A strict-correlation bound on the ground state of three electrons hopping on 7 sites in a row

A finite lattice model has three spin-polarized electrons, at most one per site. The sites are at A 0, B 1, C 2, D 3, E 4, F 5, G 6. The Coulomb pair energy 60/r is rounded to w = 60, 30, 20, 15, 12, 10 at distances r = 1, 2, 3, 4, 5, 6. With n_i counting the particles on site i, the Hamiltonian is Ĥ = T + W, where W is the total repulsion and T hops with amplitude −t = −5 along the bonds AB, BC, CD, DE, EF, FG. E₀ is its lowest eigenvalue.

Bounds are rounded outwards (lower ones down, upper ones up). Gaps come from the printed numbers.

The pair energies are
   B  C  D  E  F  G
A 60 30 20 15 12 10
B    60 30 20 15 12
C       60 30 20 15
D          60 30 20
E             60 30
F                60

Upper bounds. Without hopping, the best configuration (list of occupied sites) is ADG, with repulsion 20 + 10 + 20 = 50, so E₀ ≤ 50. A trial vector from diagonalizing 35 states gives E₀ ≤ 41.26, with ⟨n⟩ = A 0.89, B 0.12, C 0.17, D 0.65, E 0.17, F 0.12, G 0.89 (rounding makes them total 3.01). Gaps are relative to the 8.74 that hopping gains.

Lower bounds. For any potential u, Ĥ = (T + Σ u_i n_i) + (W − Σ u_i n_i). The first part describes free fermions, and is at least the sum of its lowest filled levels, which are rounded down here. The second is classical, and is at least its minimum over the 35 configurations.
1. Take u = 0. The filled levels sum to −9.24 − 7.08 − 3.83 = −20.15. The classical minimum is 50, at ADG. So E₀ ≥ 29.85 (gap 131%).
2. Take the mean field of the trial occupations, Σ_{j≠i} w_ij ⟨n_j⟩, rounded and shifted: u = (0, 61, 56, 25, 56, 61, 0). The filled levels sum to −0.42 − 0.42 + 23.43 = 22.59. The classical minimum is 95 − 178 = −83, at BCF (tied with BEF). So E₀ ≥ −60.41 (gap 1163%).
3. Maximize over u, which is Kohn–Sham theory with the strictly correlated functional, and round: u = (0, 8, 8, 4, 8, 8, 0). The filled levels sum to −3.67 − 2.91 − 0.90 = −7.48. The classical minimum is 62 − 16 = 46, at ACF (tied with ADG and BEG). So E₀ ≥ 38.52 (gap 31%).

Before u is rounded, mixtures of the free ground states and of the classical minima share one density, A 0.77, B 0.23, C 0.23, D 0.55, E 0.23, F 0.23, G 0.77 (uncertified; rounding makes them total 3.01). The determinant of the filled levels is itself a trial state, with energy at most 44.7. The gap of 2.74 has two sources: the trial vector lies 1.31 above step 3's sum of levels and 1.43 above its classical minimum. Eight of the vector's likeliest configurations are
configuration | repulsion W | Σu | W − Σu above its minimum | probability
ADG | 20 + 10 + 20 = 50 | 4 | 0 | 0.510
ACG | 30 + 10 + 15 = 55 | 8 | 1 | 0.134
AEG | 15 + 10 + 30 = 55 | 8 | 1 | 0.134
ADF | 20 + 12 + 30 = 62 | 12 | 4 | 0.067
BDG | 30 + 12 + 20 = 62 | 12 | 4 | 0.067
ACF | 30 + 12 + 20 = 62 | 16 | 0 | 0.029
BEG | 20 + 12 + 30 = 62 | 16 | 0 | 0.029
BDF | 30 + 15 + 30 = 75 | 20 | 9 | 0.0079

Changing the hopping, with u optimized anew and each gap relative to that hopping's gain:
t | E₀ ≥, with u = 0 | E₀ ≥, best u | E₀ ≤ | gap
1 | 45.9 | 49.331 | 49.461 | 24%
3 | 37.9 | 44.89 | 46.13 | 32%
5 | 29.8 | 38.52 | 41.26 | 31%
10 | 9.7 | 20.83 | 26.04 | 22%
30 | −70.9 | −55.62 | −47.69 | 8.1%
100 | −352.8 | −335.26 | −325.62 | 2.6%